Four spin-½ fermions in a tilted box with a barrier, in one dimension

Four spin-½ fermions (ħ = m = 1) move in the continuum between hard walls at x = ±4, in the potential v(x) = 0.05x + χ[0.75, 1.25], where χ is 1 on its interval and 0 elsewhere. They have the Rydberg-dressed repulsion w(r) = 1/[1 + (r/2)⁶]. E is the lowest singlet, and E′ the lowest triplet.

Bounds, including those on one-particle levels, are rounded outwards (lower ones down, upper ones up). Tabulated gaps come from the printed numbers.

The lowest one-particle levels are:
orbital | free wavenumber | energy to first order in v | certified at least
1 | (1/8)π | 0.077 + 0.106 | 0.088
2 | (1/4)π | 0.308 + 0.063 | 0.424
3 | (3/8)π | 0.694 + 0.021 | 0.701
4 | (1/2)π | 1.234 + 0.119 | 1.349
Dropping w gives E ≥ 2 × 0.088 + 2 × 0.424 = 1.024.

A preliminary trial state gives E ≤ 3.21. Bazley's inequality w ≥ P[P(w + c)⁻¹P]⁻¹P − c holds for any projection P and shift c > 0. If P keeps the orbital products with energy under the cutoff 3.21 + 6c, all others stay at or above 3.21, and a finite matrix gives the bound. Projected singly, the pairs in the orbitals (1,1,2,2), even or odd under exchange, would trade means for harmonic means:
pair | number | ⟨w⟩ | 1/⟨1/(w + 0.02)⟩ − 0.02
(1,1) even | 1 | 0.785 | 0.344
(1,2) odd | 3 | 0.380 − 0.140 ≈ 0.240 | 0.042
(1,2) even | 1 | 0.380 + 0.140 ≈ 0.520 | 0.078
(2,2) even | 1 | 0.579 | 0.072
First order is about 1.024 + 0.785 + 3 × 0.240 + 0.520 + 0.579 ≈ 3.628. The cutoff 3.33 keeps 21 singlets and gives 3.090. The best trial state's main configurations in the first eight orbitals have these uncertified weights.
orbitals | energy | in that matrix's lowest state | in the best trial state
(1,1,2,2) | 2 × 0.088 + 2 × 0.424 = 1.024 | 0.6999 | 0.6903
(1,1,2,3) | 2 × 0.088 + 0.424 + 0.701 = 1.301 | 0.1221 | 0.1341
(1,2,2,3) | 0.088 + 2 × 0.424 + 0.701 = 1.637 | 0.0942 | 0.1194
(1,1,2,4) | 2 × 0.088 + 0.424 + 1.349 = 1.949 | 0.0325 | 0.0288
(1,2,3,3) | 0.088 + 0.424 + 2 × 0.701 = 1.914 | 0.0045 | 0.0071
(1,2,2,4) | 0.088 + 2 × 0.424 + 1.349 = 2.285 | 0.0059 | 0.0036
(2,3,3,4) | 0.424 + 2 × 0.701 + 1.349 = 3.175 | 0.0112 | 0.0035
all others | – | 0.0297 | 0.0132

Rayleigh–Ritz gives upper bounds, and gaps are relative to w's effect, 2.18.
c | cutoff | states | lower | upper | gap | time
0.02 | 3.33 | 21 | 3.09 | 3.22 | 6.0% | 30 ms
0.3 | 5.01 | 59 | 3.187 | 3.207 | 0.92% | 40 ms
0.7 | 7.41 | 146 | 3.1990 | 3.2047 | 0.26% | 60 ms
1.5 | 12.21 | 461 | 3.20335 | 3.20377 | 0.019% | 0.17 s
3 | 21.21 | 1522 | 3.203655 | 3.203718 | 0.0029% | 1.5 s
So 3.203655 ≤ E ≤ 3.203718. Even without w, the enclosures of the orbital energies would leave a gap of 3.1×10⁻⁵. The trial state has ⟨Σw⟩ ≈ 1.99 and largest natural occupations 1.971, 1.957, 0.051, 0.019.

The same method encloses the other states.
state | bound without w | main orbitals and weight | lower | upper | minus E
lowest triplet | 1.301 | (1,1,2,3), 79% | 3.53917 | 3.53943 | [0.335452, 0.335775]
lowest quintet | 2.562 | (1,2,3,4), 92% | 4.538448 | 4.538485 | [1.334730, 1.334830]
The ratio of the quintet's excitation energy to the triplet's lies in [3.9750, 3.9792].

Other repulsions give:
w | E | E′ − E
0.1/[1 + (r/2)⁶] | [1.27754, 1.27758] | [0.27601, 0.27610]
0.25/[1 + (r/2)⁶] | [1.62901, 1.62907] | [0.28556, 0.28576]
0.5/[1 + (r/2)⁶] | [2.17722, 2.17732] | [0.30877, 0.30917]
1.5/[1 + (r/2)⁶] | [4.17866, 4.17945] | [0.32369, 0.32540]